3-state Potts model on the bcc lattice, with J₁, J₂, J₃, J₅ and J₆

The infinite bcc lattice consists of the integer points (x, y, z) with all three coordinates even or all odd, with metric R² = x² + y² + z². Each site has one of 3 colours s, and H = Σ J δ(sᵢ, sⱼ), counting each pair once, with couplings labelled by symmetry class.

class | R² | example | pairs per site
1 | 3 | (0,0,0) to (1,1,1) | 4
2 | 4 | (0,0,0) to (2,0,0) | 3
3 | 8 | (0,0,0) to (2,2,0) | 6
5 | 12 | (0,0,0) to (2,2,2) | 4
6 | 16 | (0,0,0) to (4,0,0) | 3

Bound the ground-state energy per site, E₀, for (J₁, J₂, J₃, J₅, J₆) = (−20, 8, −9, 6, 2), (4, 3, 1, 1, −1) and (5, 4, −2, 1, 1).

With spatial averages P = ⟨δ(sᵢ, sⱼ)⟩, the energy per site is E = 4J₁P₁ + 3J₂P₂ + 6J₃P₃ + 4J₅P₅ + 3J₆P₆. An inequality that holds in every state of a small cluster can be averaged over all the cluster's symmetry images. That makes it a linear constraint on these moments in any configuration, periodic or not. Below, a, b, c, … are the values on a cluster's sites, in order, and brackets give the classes of their pairs. Each step adds a constraint that the last optimum violates, and minimizes E again. The steps were picked from a wider search, with the final certificate known.

For (−20, 8, −9, 6, 2), E = −80P₁ + 24P₂ − 54P₃ + 24P₅ + 6P₆. Term by term, E ≥ −134 at the moments (P₁, P₂, P₃, P₅, P₆) = (1, 0, 1, 0, 0).
On the triangle a (0,0,0), b (2,0,0), c (1,1,1) [ac, bc in class 1; ab in 2], weights 1, 1, −1 give ⟨Σ N²⟩ = 3 − 4P₁ + 2P₂ ≥ 1, or L₁ = 1 − 2P₁ + P₂ ≥ 0. Here N is the total weight of the sites of one colour, and 3 integers with a given sum have the least Σ N² when as equal as possible. It was −1 at the last optimum; now linear programming gives E ≥ −110 at (1, 1, 1, 0, 0).
On the right triangle a (0,0,0), b (2,2,0), c (0,0,2) [ac in 2; ab in 3; bc in 5], weights −1, 1, 1 give ⟨Σ N²⟩ = 3 − 2P₂ − 2P₃ + 2P₅ ≥ 1, or L₂ = 1 − P₂ − P₃ + P₅ ≥ 0. It was −1; now E ≥ −94 at (1/2, 0, 1, 0, 0).
On (−2,0,0), (2,0,0), (0,2,0) [ac, bc in 3; ab in 6], weights 1, 1, −1 give ⟨Σ N²⟩ = 3 − 4P₃ + 2P₆ ≥ 1, or L₃ = 1 − 2P₃ + P₆ ≥ 0. It was −1; now E ≥ −88 at (1/2, 0, 1, 0, 1).
The certificate is E + 88 = 40L₁ + 16L₂ + 6L₃ + 26(1 − P₃) + 8P₅, in which no term is negative. From above, a search of periodic cells suggests colour 1 where x + y + z ≡ 0, 1 mod 4; otherwise colour 2 (4-site cell). Per cell 8 of 16, 0 of 12, 24 of 24, 0 of 16 and 12 of 12 pairs are alike, which matches the optimum, so E₀ = −88.
Relative to the ordering energy (a uniformly random configuration’s energy minus this one’s), −80/3 + 88 = 184/3, the gap went 75%, 36%, 9.8%, 0, and dropping one constraint reopens it to 65% (L₁), 26% (L₂) or 9.8% (L₃). For general couplings the multipliers are −2J₁ on L₁, −2J₁ − 3J₂ on L₂, 3J₆ on L₃, 2J₁ + 3J₂ − 6J₃ − 6J₆ on (1 − P₃) and 2J₁ + 3J₂ + 4J₅ on P₅. Varying J₃ alone, the proof holds for J₃ ≤ −14/3.

For (4, 3, 1, 1, −1), E = 16P₁ + 9P₂ + 6P₃ + 4P₅ − 3P₆. With L₁ to L₃, E ≥ −3 at (0, 0, 0, 0, 1).
On a (0,0,0), b (2,2,0), c (1,1,1), d (0,0,2) [ac, bc, cd in 1; ad in 2; ab in 3; bd in 5], unit weights give ⟨Σ N²⟩ = 4 + 6P₁ + 2P₂ + 2P₃ + 2P₅ ≥ 4+1+1, or L₄ = −1 + 3P₁ + P₂ + P₃ + P₅ ≥ 0. It was −1; now E ≥ 1 at (0, 0, 0, 1, 1).
On the tetrahedron a (0,0,0), b (2,0,0), c (1,−1,1), d (1,1,1) [ac, ad, bc, bd in 1; ab, cd in 2], unit weights give ⟨Σ N²⟩ = 4 + 8P₁ + 4P₂ ≥ 4+1+1, or L₅ = −1 + 4P₁ + 2P₂ ≥ 0. It was −1; now E ≥ 2 at (1/4, 0, 0, 1/4, 1).
On the rectangle a (0,0,0), b (2,2,0), c (0,0,2), d (2,2,2) [ac, bd in 2; ab, cd in 3; ad, bc in 5], unit weights give ⟨Σ N²⟩ = 4 + 4P₂ + 4P₃ + 4P₅ ≥ 4+1+1, or L₆ = −1 + 2P₂ + 2P₃ + 2P₅ ≥ 0. It was −1/2; now E ≥ 5/2 at (1/6, 1/6, 0, 1/3, 1).
On the tetrahedron a (2,0,0), b (0,2,0), c (1,1,1), d (0,0,2) [ac, bc, cd in 1; ab, ad, bd in 3], unit weights give ⟨Σ N²⟩ = 4 + 6P₁ + 6P₃ ≥ 4+1+1, or L₇ = −1 + 3P₁ + 3P₃ ≥ 0. It was −1/2; now E ≥ 17/6 at (1/6, 1/6, 1/6, 1/6, 1).
On a (1,1,−1), b (0,0,0), c (2,0,0), d (0,2,0), e (2,2,0), f (−1,1,1), g (1,1,1), k (3,1,1), l (0,0,2), m (0,2,2) [ab, ac, ad, ae, bf, bg, cg, ck, df, dg, eg, ek, fl, fm, gl, gm in 1; ag, bc, bd, bl, ce, de, dm, fg, gk, lm in 2; af, ak, be, bm, cd, cl, dl, em in 3; al, am, bk, cf, dk, ef, kl, km in a further class 4, with R² = 11; cm, el in 5; fk in 6], weights 1, 1, 1, 1, 1, 1, 1, −1, 1, 1 give ⟨Σ N²⟩ = 10 + 24P₁ + 16P₂ + 12P₃ + 4P₅ − 2P₆ ≥ 9+9+4, or L₈ = −6 + 12P₁ + 8P₂ + 6P₃ + 2P₅ − P₆ ≥ 0. It was −7/3; now E ≥ 9/2 at (0, 1/2, 1/2, 0, 1).
On (0,0,0), (4,0,0), (1,1,1) [ac in 1; bc in 4; ab in 6], weights 1, −1, 1 give ⟨Σ N²⟩ = 3 + 2P₁ − 2P₆ − 2P₄ ≥ 1, or 1 + P₁ − P₆ − P₄ ≥ 0. On the tetrahedron a (1,1,−1), b (0,2,0), c (−1,−1,1), d (2,0,2) [ab in 1; ad, bc, cd in 4; ac, bd in 5], unit weights give ⟨Σ N²⟩ = 4 + 2P₁ + 4P₅ + 6P₄ ≥ 4+1+1, or −1 + P₁ + 2P₅ + 3P₄ ≥ 0. Adding these two with weights 3 and 1 cancels P₄ and leaves L₉ = 2 + 4P₁ + 2P₅ − 3P₆ ≥ 0. It was −1; now E ≥ 5 at (1/4, 0, 2/3, 0, 1).
On a (0,−2,0), b (−2,0,0), c (0,0,0), d (2,0,0), e (0,2,0), f (−1,−1,1), g (1,−1,1), k (−1,1,1), l (1,1,1), with [ab] for δ(a, b), add these lines, whose means follow the arrows:
  6([cf] + [cg] + [ck] + [cl]) + 4([af] + [ag] + [bf] + [bk] + [dg] + [dl] + [ek] + [el]) → 56P₁
  4([ac] + [bc] + [cd] + [ce] + [fg] + [fk] + [gl] + [kl]) → 32P₂
  2([fl] + [gk]) + [ab] + [ad] + [be] + [de] → 8P₃
  −4([ae] + [bd]) → −8P₆
Over 3⁹ states the least sum is 12, so L₁₀ = −3 + 14P₁ + 8P₂ + 2P₃ − 2P₆ ≥ 0. It was −1/6; now E ≥ 161/32 at (1/4, 1/32, 5/8, 0, 1).
The certificate is E − 161/32 = (15/16)L₈ + (17/32)L₉ + (3/16)L₁₀ + (17/16)P₅ + (3/32)(1 − P₆). Take colour 1 where 3x + 3y + z ≡ 0, 1, 4, 9 mod 12; colour 2 for 3, 6, 7, 10; otherwise colour 3 (12-site cell). Per cell 8 of 48, 8 of 36, 40 of 72, 0 of 48 and 28 of 36 pairs are alike, and the moments are (1/6, 2/9, 5/9, 0, 7/9), so 161/32 ≤ E₀ ≤ 17/3. The gap, (15/16)·(1/3) + (17/32)·(1/3) + (3/16)·(2/3) + (3/32)·(2/9) = 61/96, comes from L₈ = 1/3, L₉ = 1/3, L₁₀ = 2/3 and 1 − P₆ = 2/9. The search did not close it.
Relative to the ordering energy, 32/3 − 17/3 = 5, the gap went 173%, 93%, 73%, 63%, 57%, 23%, 13%, 13%, and dropping one constraint widens it to 42% (L₈) or 23% (L₉). Dropping another loses only 0.63% (L₁₀) of that energy. The simpler choice of colour 1 where z ≡ 0 mod 3; colour 2 for 1; otherwise colour 3 (3-site cell) has moments (0, 2/3, 1/3, 0, 2/3), so the certificate's nonzero terms are L₈ = 2/3, L₁₀ = 5/3 and 1 − P₆ = 1/3, and it lies (15/16)·(2/3) + (3/16)·(5/3) + (3/32)·(1/3) = 31/32 above the lower bound.

For (5, 4, −2, 1, 1), E = 20P₁ + 12P₂ − 12P₃ + 4P₅ + 3P₆. With L₁ to L₁₀, E ≥ −4 at (1/4, 0, 1, 0, 1).
The certificate is E + 4 = 3L₃ + 5L₅ + 2P₂ + 6(1 − P₃) + 4P₅. Take colour 1 where x + y + z ≡ 0 mod 4; colour 2 for 1; otherwise colour 3 (4-site cell). Per cell 4 of 16, 0 of 12, 24 of 24, 0 of 16 and 12 of 12 pairs are alike, which matches the optimum, so E₀ = −4.
Relative to the ordering energy, 9 + 4 = 13, dropping one constraint reopens the gap to 23% (L₃) or 4.9% (L₅). For general couplings the multipliers are 3J₆ on L₃, J₁ on L₅, 3J₂ − 2J₁ on P₂, −6J₃ − 6J₆ on (1 − P₃) and 4J₅ on P₅. Varying J₆ alone, the proof holds for 0 ≤ J₆ ≤ 2. Above 2 the structure is beaten by colour 1 where x + y + z ≡ 0, 1, 5 mod 9; colour 2 for 3, 4, 8; otherwise colour 3 (9-site cell), with moments (1/4, 0, 5/6, 0, 2/3).

The searches whose results were kept took 0.3 s, with candidate clusters and inequalities already listed.